Lattice gas on the lattice of A15 chains, with V₁, V₂, V₃ and V₄′

The infinite lattice of A15 chains has sites (0,2,−1), (2,−1,0), (2,1,0), (0,2,1), (−1,0,2), (1,0,2), repeated with periods (4,0,0), (0,4,0) and (0,0,4), with metric R² = x² + y² + z². Each site has an occupation n = 0 or 1, and H = Σ V nᵢnⱼ, counting each pair once, with couplings labelled by symmetry class.

class | R² | example | pairs per site
1 | 4 | (2,−1,0) to (2,1,0) | 1
2 | 6 | (2,1,0) to (0,2,1) | 4
3 | 14 | (−2,1,0) to (1,0,2) | 8
4′ | 16 | (2,−3,0) to (2,1,0), a site at its midpoint | 1

Bound the least energy per site E₀ at each density θ from 0 to 1/3, for (V₁, V₂, V₃, V₄′) = (10, −5, 3, 5).

With spatial averages θ = ⟨n⟩ and P = ⟨nᵢnⱼ⟩, the energy per site is E = V₁P₁ + 4V₂P₂ + 8V₃P₃ + V₄′P₄′. An inequality that holds in every state of a small cluster can be averaged over all the cluster's symmetry images. That makes it a linear constraint on these moments in any configuration, periodic or not. Below, a, b, c, … are the values on a cluster's sites, in order, and brackets give the classes of their pairs. Coexisting domains of two structures attain the chord between their points (θ, E). Kanamori's method proves a chord to be E₀ by writing E minus the chord as a sum of nonnegative terms.

For (10, −5, 3, 5), E = 10P₁ − 20P₂ + 24P₃ + 5P₄′. A search of periodic cells suggests these structures, with moments (θ, P₁, P₂, P₃, P₄′):
I: the empty lattice; (0, 0, 0, 0, 0); E = 0
II: particles only at (−2,1,0), (2,3,0), (0,2,1), (−1,0,2), (1,4,2), (0,−2,3), with periods (4,4,4), (4,−4,4), (−4,4,4) (24-site cell, space group I4₁32); (1/4, 0, 1/8, 0, 0); E = −5/2
III: particles only at (−1,0,−2), (0,2,−1), (−2,1,0), (2,1,0), (6,1,0), (−2,3,0), (2,3,0), (6,3,0), (−4,2,1), (0,2,1), (1,0,2), (7,0,2), (1,4,2), (0,−2,3), with periods (4,4,−4), (−4,4,4), (4,0,8) (36-site cell, space group C2/m); (7/18, 1/9, 2/9, 5/72, 0); E = −5/3

On the triangle a (2,−1,0), b (2,1,0), c (1,0,2) [ab in class 1; ac, bc in 2], the integer N = a+b−c has ⟨N⟩ = θ and ⟨N²⟩ = 3θ + 2P₁ − 4P₂, so N(N−1) ≥ 0 gives L₁ = θ + P₁ − 2P₂ ≥ 0.
Chord I–II is exact, as E + 10θ = 10L₁ + 24P₃ + 5P₄′ ≥ 0.
On the 12-site cluster a (−1,0,−2), b (1,0,−2), c (0,−2,−1), d (0,2,−1), e (−2,−1,0), f (2,−1,0), g (−2,1,0), k (2,1,0), l (0,−2,1), m (0,2,1), o (−1,0,2), p (1,0,2), add these lines, whose means follow the arrows:
  ab + cl + dm + eg + fk + op → 6P₁
  −(ac + ad + ae + ag + bc + bd + bf + bk + ce + cf + dg + dk + el + eo + fl + fp + gm + go + km + kp + lo + lp + mo + mp) → −24P₂
  af + ak + al + am + be + bg + bl + bm + cg + ck + co + cp + de + df + do + dp + em + ep + fm + fo + gl + gp + kl + ko → 24P₃
Over 2¹² states the least sum is −3, so L₂ = 1 + 2P₁ − 8P₂ + 8P₃ ≥ 0.
On the sites of L₂, add:
  −2(a + b + c + d + e + f + g + k + l + m + o + p) → −24θ
  ab + cl + dm + eg + fk + op → 6P₁
  af + ak + al + am + be + bg + bl + bm + cg + ck + co + cp + de + df + do + dp + em + ep + fm + fo + gl + gp + kl + ko → 24P₃
Over 2¹² states the least sum is −7, so L₃ = 7 − 24θ + 6P₁ + 24P₃ ≥ 0.
On a (−1,0,−2), b (1,0,−2), c (3,0,−2), d (5,0,−2), e (0,−2,−1), f (4,−2,−1), g (0,2,−1), k (4,2,−1), l (0,−2,1), m (4,−2,1), o (0,2,1), p (4,2,1), r (−1,0,2), s (1,0,2), t (3,0,2), u (5,0,2), add:
  −(a + b + c + d + r + s + t + u) → −8θ
  3(ab + cd + rs + tu) + 2(bc + st) → 16P₁
  −(ae + ag + be + bg + cf + ck + df + dk + lr + ls + mt + mu + or + os + pt + pu) → −16P₂
  al + ao + bl + bo + cm + cp + dm + dp + er + es + ft + fu + gr + gs + kt + ku → 16P₃
  2(ac + bd + rt + su) → 8P₄′
  eg + fk + lo + mp − 2(bs + ct) → 0, in a further class 4, with R² = 16
Over 2¹⁶ states the least sum is −4, so L₄ = 1 − 2θ + 4P₁ − 4P₂ + 4P₃ + 2P₄′ ≥ 0.
On a cluster of 18 sites, optimized weights (not listed), checked on all 2¹⁸ states, give L₅ = 8 − 26θ + 16P₁ − 10P₂ + 42P₃ + 7P₄′ ≥ 0.
Chord II–III is not proved: E − (6θ − 356/87) = (105/58)L₂ + (13/174)L₃ + (35/29)L₄ + (2/29)L₅ + (61/29)P₄′ ≥ 0 falls 8/87 short, at moments (21/58, 13/174, 17/87, 3/58, 0) for which no structure was found.

A linear program at fixed θ also bounds E₀, starting from the range that the one-site moment leaves each term alone (Fréchet's inequalities). The table gives its bound at the θ of II as larger clusters are admitted, and the gap there, relative to the 59/16 by which II beats a random arrangement with the same θ, which has E = 19/16.

θ | 1/4 | gap
each term alone (Fréchet) | −5 | 68%
plus L on ≤ 3 sites | −5/2 | 0
plus L on ≤ 12 sites | −5/2 | 0
plus L on ≤ 16 sites | −5/2 | 0
plus L on ≤ 18 sites | −5/2 | 0

The searches whose results were kept took 4 s.